The mixture A₃B in a two-dimensional trap, with Coulomb forces

Three bosons A of mass 1 and one particle B of mass 4 move in ℝ², each with p²/2m + ½mx² (ħ = ω = 1). A pair at distance r has V = 4.5/r for AA and V = 4.5/r for AB. E is the ground-state energy.

Bounds, including those on the pairs' levels, are rounded outwards (lower ones down, upper ones up). The gap and its percentage come from the printed numbers.

The total mass is 3 + 4 = 7. Post's identity makes H − 1 a sum of pair terms ½wp² + ½kr² + V, with k = mm′/7 and w = (m + m′)²/(7mm′). Bazley's projection certifies their levels.
pair | number | k | w | √(wk) | first order | level ≥
AA | 3 | 1/7 | 4/7 | 0.2857 | 0.2857 + 5.6399 | 2.3830
AB | 3 | 4/7 | 25/28 | 0.7143 | 0.7143 + 7.1340 | 4.0040
So E ≥ 1 + 3 × 2.3830 + 3 × 4.0040 = 20.1610.

The internal kinetic energy of A₃ can be reshared, since any normalized mix of pᵢ − P/N, pⱼ − P′/N′ and two species' relative momentum is conjugate to r, with P and P′ their total momenta. A share s from N bosons of total mass M gives like pairs w = 4s/M, and n unlike pairs √w = Σ√(s(N − 1)²/Mn) + √((M + M′)²/7MM′n). A gives 0.43 (was 3/7) to AA and 0.57 (was 4/7) to AB (0.32 s to optimize).
pair | w, rounded down | √(wk) | first order | level ≥
AA | 0.43 × 4/3 ≥ 0.57333 | 0.2862 | 0.2862 + 5.6352 | 2.3834
AB | [√(0.57 × 4/9) + √(7/36)]² ≥ 0.89166 | 0.7138 | 0.7138 + 7.1364 | 4.0036
Now E ≥ 1 + 3 × 2.3834 + 3 × 4.0036 = 20.1610.

From above take exp(−½Σar²), with a = −0.0157 for AA and 0.193 for AB. A pair has ⟨r²⟩ = R and ⟨1/r⟩ = √(π/R), where R is its resistance in a network of conductances a. Modes within A have stiffness −3 × 0.0157 + 1 × 0.193 = 0.1459. Energies are rounded up.
pair | R | (1/2)a(1/m + 1/m′) | (1/2)kR | ⟨V⟩ | all such pairs
AA | 2/0.1459 ≈ 13.708 | −0.0157 | 0.9792 | 2.1543 | 9.3534
AB | (2/3)/0.1459 + 1/0.5790 ≈ 6.2965 | 0.1207 | 1.7990 | 3.1787 | 15.2952
With the centre of mass, E ≤ 25.6486.

So 20.1610 ≤ E ≤ 25.6486. The gap 5.4876 is 34% of the trial state's Σ|⟨V⟩| = 16.0, and resharing gained nothing. Gaussians of the unrounded widths overshoot the reshared levels by totals of 2.3130 for AA and 3.1347 for AB, leaving 0.0399 for the trial state's extra kinetic energy and rounding.

Scaling every V gives:
V for AB | A's share to AB | Post | reshared | upper
0.9/r | 0.55 | 9.157 | 9.157 | 10.118
18/r | 0.57 | 45.392 | 45.392 | 62.390